Weighted Anderson clusters for the spin-(½, 1, 1) Heisenberg distorted diamond chain with biquadratic exchange

Each cell n ∈ ℤ has spins aₙ, bₙ and cₙ of lengths ½, 1 and 1 (ħ = 1), and

H = Σₙ [aₙ·bₙ + cₙ·aₙ₊₁ + 2 bₙ·cₙ + 0.5 (aₙ·cₙ + bₙ·aₙ₊₁) + (bₙ·cₙ)²].

Bound the ground-state energy per cell, e, by sharing each coupling among its copies in a finite cluster, equally and then optimally.

Gaps come from the printed, rounded bounds.

If the translates of K add up to H, then e is at least K's lowest level. All bounds are verified and rounded outwards. On the consecutive sites a₁, b₁, c₁, a₂ (written a₁…a₂), equal shares give

K = a₁·b₁ + c₁·a₂ + 2 b₁·c₁ + (1/2) (a₁·c₁ + b₁·a₂) + (b₁·c₁)².

For total spin 0, with a₁ + b₁ of length ½ or 3/2, the matrix is [[−7/3, −2√2/3], [−2√2/3, −1/6]]. The sectors of K begin at −(5 + √33)/4 ≈ −2.6861 for total spin 0 (2 multiplets), −1.75 for 1 (4), −0.288 for 2 (3) and 4.5 for 3 (1). So e ≥ −2.687.

On a₁…c₂, equal shares give

K = (1/2) [a₁·b₁ + a₂·b₂ + b₁·a₂ + (b₁·c₁)² + (b₂·c₂)²] + c₁·a₂ + b₁·c₁ + b₂·c₂ + (1/4) (a₁·c₁ + a₂·c₂).

The lowest sectors of K begin at −1.919 for total spin 0 (9 multiplets), −2.37102 for 1 (21), −1.832 for 2 (21) and −0.419 for 3 (13). So e ≥ −2.372.

The lowest multiplet has ⟨a₁·b₁⟩ = −0.82 and ⟨a₂·b₂⟩ = −0.31; ⟨b₁·c₁⟩ = −1.07 and ⟨b₂·c₂⟩ = −1.00; ⟨a₁·c₁⟩ = −0.101 and ⟨a₂·c₂⟩ = −0.092; ⟨(b₁·c₁)²⟩ = 1.22 and ⟨(b₂·c₂)²⟩ = 1.02. To first order, moving part of a positive coupling to a copy with a higher mean raises the level, though the joint optimum need not follow this for every copy. Optimizing and rounding gives

K = 0.11 a₁·b₁ + 0.89 a₂·b₂ + c₁·a₂ + 1.295 b₁·c₁ + 0.705 b₂·c₂ − 0.145 a₁·c₁ + 0.645 a₂·c₂ + 0.5 b₁·a₂ + 0.865 (b₁·c₁)² + 0.135 (b₂·c₂)².

The lowest sectors of K begin at −2.214 for total spin 0, −2.216 for 1, −2.214 for 2 and −1.183 for 3. So e ≥ −2.216.

Matrix-product states of bond dimension χ give e ≤ −2.072 (χ = 2), −2.166 (χ = 4) and −2.1935 (χ = 8 to 48). For 9 of the 17 clusters tried, picked by their results, the table has the lower bound with equal shares, that level's total spin, and the bound with optimized shares. A gap is the distance to −2.1935 as a fraction of that bound's depth below the infinite-temperature energy of 4/3.

cluster | spins | states | equal shares | total spin | gap | optimized | gap | time
a₁…a₂ | 4 | 36 | −2.687 | 0 | 14% | −2.687 | 14% | 0.02 s
b₁…c₂ | 5 | 162 | −2.237 | 3/2 | 1.2% | −2.237 | 1.2% | 0.02 s
a₁…c₂ | 6 | 324 | −2.372 | 1 | 5.1% | −2.216 | 0.64% | 0.08 s
b₁…a₃ | 6 | 324 | −2.372 | 1 | 5.1% | −2.216 | 0.64% | 0.08 s
c₁…b₃ | 6 | 324 | −2.479 | 2 | 8.1% | −2.396 | 5.7% | 0.06 s
a₁…a₃ | 7 | 648 | −2.411 | ½ | 6.2% | −2.215 | 0.61% | 0.1 s
b₁…c₃ | 8 | 2916 | −2.218 | 2 | 0.69% | −2.207 | 0.38% | 0.5 s
a₁…c₃ | 9 | 5832 | −2.298 | 3/2 | 3.0% | −2.2034 | 0.28% | 1 s
a₁…a₄ | 10 | 11664 | −2.336 | 1 | 4.0% | −2.2019 | 0.24% | 3 s

So −2.2019 ≤ e ≤ −2.1935. The lower bound comes from the row a₁…a₄, by a separate certificate that is not printed. Optimized, a₁…c₂ already beats the −2.218 of eight spins with equal shares. The cluster c₁…b₃, which cuts b₁·c₁, a₁·c₁, b₁·a₂, (b₁·c₁)² on the left and b₃·c₃, a₃·c₃, b₃·a₄, (b₃·c₃)² on the right, leaves an optimized gap of 0.2025, which is 9.0 times the 0.0225 of a₁…c₂, which cuts c₀·a₁, b₀·a₁ on the left and c₂·a₃, b₂·a₃ on the right. On b₁…c₃ optimizing gains 0.011. With the rest kept equal, reweighting aₙ·bₙ and cₙ·aₙ₊₁ alone recovers under 0.1% of the unrounded gain; bₙ·cₙ alone, 7%; aₙ·cₙ and bₙ·aₙ₊₁ alone, 8%; (bₙ·cₙ)² alone, 18% (separate gains need not add up).

On a₁…a₄, the rounded shares below, listed from left to right, prove e ≥ −2.2024. This cluster's −2.2019 in the table above uses the shares before rounding. At the optimum, some state of the lowest level gives all copies of a term one mean. The means are uncertified.

term | copies' means at equal shares | new shares | common mean at the optimum | trial state
aₙ·bₙ | −0.78, −0.53, −0.58 | 0.06, 0.46, 0.48 | −0.539 | −0.542
cₙ·aₙ₊₁ | −0.58, −0.53, −0.78 | 0.48, 0.46, 0.06 | −0.539 | −0.542
bₙ·cₙ | −1.05, −1.03, −1.05 | 0.73, 0.54, 0.73 | −1.028 | −1.029
aₙ·cₙ | −0.16, −0.13, −0.09 | −0.08, 0.35, 0.23 | −0.159 | −0.145
bₙ·aₙ₊₁ | −0.09, −0.13, −0.16 | 0.23, 0.35, −0.08 | −0.159 | −0.145
(bₙ·cₙ)² | 1.16, 1.10, 1.16 | 0.46, 0.08, 0.46 | 1.090 | 1.094

Periodic rings have the uncertified energies per cell −2.2110 for 2 cells (below [−2.2019, −2.1935]) and −2.1959 for 3 (inside).

With coupling J on (bₙ·cₙ)², the cluster a₁…c₂ has these rounded best shares. The upper bounds use χ ≤ 16.

J | equal-share bound | shares of aₙ·bₙ | bₙ·cₙ | aₙ·cₙ | (bₙ·cₙ)² | e ≥ | e ≤
0.25 | −3.860 | 0.25, 0.75 | 1.5, 0.5 | 0.25, 0.25 | 0.25, 0 | −3.620 | −3.525
0.5 | −3.155 | 0, 1 | 1, 1 | 0, 0.5 | 0.25, 0.25 | −2.856 | −2.835
1.5 | −1.829 | 0.2, 0.8 | 1.4, 0.6 | −0.2, 0.7 | 1.4, 0.1 | −1.691 | −1.661
2 | −1.305 | 0.2, 0.8 | 1.55, 0.45 | −0.2, 0.7 | 1.95, 0.05 | −1.174 | −1.144